A particle in a polyomino of 14 squares

· · · · A · · ·
· · · B C D E F
· · G H I · · ·
J K L M · · · ·
· · N · · · · ·

A to N are unit squares. Bound the lowest eigenvalue λ of the continuum −∇² in the lettered region, with ψ = 0 on its walls. Is the five-point finite-difference eigenvalue a bound here?

Bounds are rounded outwards (lower ones down, upper ones up). Gaps and percentages come from the printed bounds.

Enlarging the region lowers λ, so the enclosing 8×5 box gives λ ≥ π²(1/64 + 1/25) ≥ 0.5489. Rounding it into a disc of the same area 14 also lowers it (Faber–Krahn), so λ ≥ 2.4048²π/14 ≥ 1.297. Along a wall-to-wall chord of length ℓ, the kinetic energy is at least π²/ℓ² per unit probability. Summed over the axis-parallel chords through a point, 1/ℓ² is 1/25 + 1/9 = 34/225 in B and C; 1/16 + 1/9 = 25/144 in L and M; 1/9 + 1/9 = 2/9 in G, H and I; 1/25 + 1 = 26/25 in D, E and F; 1/16 + 1 = 17/16 in J and K; 1/9 + 1 = 10/9 in A and N. So λ ≥ 34π²/225 ≥ 1.491.

The inscribed 2×2 rectangle BCHI gives λ ≤ π²/2 ≤ 4.935. A better trial state mixes the normalized ground states of four rectangles, each extended by zero: u₁ on BCHI (2×2, level 4.935), u₂ on GHLM (2×2, level 4.935), u₃ on BHM (1×3, level 10.97) and u₄ on GHI (3×1, level 10.97). Where they overlap, (∫uᵢuⱼ, ∫∇uᵢ·∇uⱼ) is (0.101, −0.500) for u₁u₂; (0.486, 1.74) for u₁u₃, u₁u₄, u₂u₃ and u₂u₄; (0.512, 1.13) for u₃u₄. These are rounded to the safe side, and ψ = 10u₁ + 10u₂ + u₃ + u₄ has ∫ψ² ≥ 262.104 and ∫|∇ψ|² ≤ 1050.4, so λ ≤ 4.008.

Hersch's method gives each shared edge its own number p, and adds p∫ψ² over that edge to the energy on one side and −p∫ψ² on the other, which changes nothing in total. Each square then separates into intervals with these Robin coefficients at their ends (∞ at walls), and λ is at least the lowest square's level. The table gives each interval's two coefficients and its ground state, with rounded constants and coordinates measured within the square, and adds up the exact levels, each rounded down.

square | x ends: ground state | y ends: ground state | level ≥
A | (∞, ∞): sin(πx) | (−2.6, ∞): sinh(2.57(1−y)) | 9.869 − 6.604 = 3.265
B | (∞, −0.1): sin(1.50x) | (−0.8, ∞): sin(0.759(1−y)) | 2.263 + 0.576 = 2.839
C | (0.1, 2.6): sin(1.22(1−x) + 0.44) | (0.1, 2.6): sin(1.22(1−y) + 0.44) | 1.477 + 1.477 = 2.954
D | (−2.6, 2.6): exp(−2.6x) | (∞, ∞): sin(πy) | −6.760 + 9.869 = 3.109
E | (−2.6, 2.6): exp(−2.6x) | (∞, ∞): sin(πy) | −6.760 + 9.869 = 3.109
F | (−2.6, ∞): sinh(2.57(1−x)) | (∞, ∞): sin(πy) | −6.604 + 9.869 = 3.265
G | (∞, −0.8): sin(0.759x) | (−0.1, ∞): sin(1.50(1−y)) | 0.576 + 2.263 = 2.839
H | (0.8, 0.8): cos(1.19x − 0.59) | (0.8, 0.8): cos(1.19y − 0.59) | 1.407 + 1.407 = 2.814
I | (−0.8, ∞): sin(0.759(1−x)) | (∞, −0.1): sin(1.50y) | 0.576 + 2.263 = 2.839
J | (∞, −2.6): sinh(2.57x) | (∞, ∞): sin(πy) | −6.604 + 9.869 = 3.265
K | (2.6, −2.6): exp(2.6x) | (∞, ∞): sin(πy) | −6.760 + 9.869 = 3.109
L | (2.6, 0.1): sin(1.22x + 0.44) | (2.6, 0.1): sin(1.22y + 0.44) | 1.477 + 1.477 = 2.954
M | (−0.1, ∞): sin(1.50(1−x)) | (∞, −0.8): sin(0.759y) | 2.263 + 0.576 = 2.839
N | (∞, ∞): sin(πx) | (∞, −2.6): sinh(2.57y) | 9.869 − 6.604 = 3.265

Hence λ ≥ 2.814, set by H. Subdividing tightens this. Each row below uses the optimal p on its grid for the lower bound, and Rayleigh–Ritz with piecewise biquadratic functions for the upper one. Graded parts grow as 1:3:5:… from both ends.

parts per side | numbers p | functions | lower | upper | gap/upper | time
1 | 15 | 31 | 2.870 | 3.509 | 18% | 9 ms
2 equal | 86 | 173 | 3.125 | 3.464 | 9.8% | 20 ms
4 equal | 396 | 793 | 3.283 | 3.439 | 4.5% | 40 ms
8 equal | 1688 | 3377 | 3.361 | 3.429 | 2.0% | 0.1 s
8 graded | 1688 | 3377 | 3.385 | 3.423 | 1.1% | 0.4 s
16 graded | 6960 | 13921 | 3.410 | 3.422 | 0.35% | 0.8 s

The certificate's 2.814 closes 69% of the gap between the chords' 1.491 and the upper bound 3.422.

On a box, the five-point Laplacian always underestimates λ. On this region it gives, in floating point:

spacing | inner points | eigenvalue | verdict
1/2 | 31 | 3.741 | too high
1/3 | 88 | 3.631 | too high
1/4 | 173 | 3.572 | too high
1/6 | 427 | 3.514 | too high
1/8 | 793 | 3.486 | too high
1/12 | 1861 | 3.460 | too high
1/16 | 3377 | 3.448 | too high
1/24 | 7753 | 3.437 | too high

So it is not a lower bound here.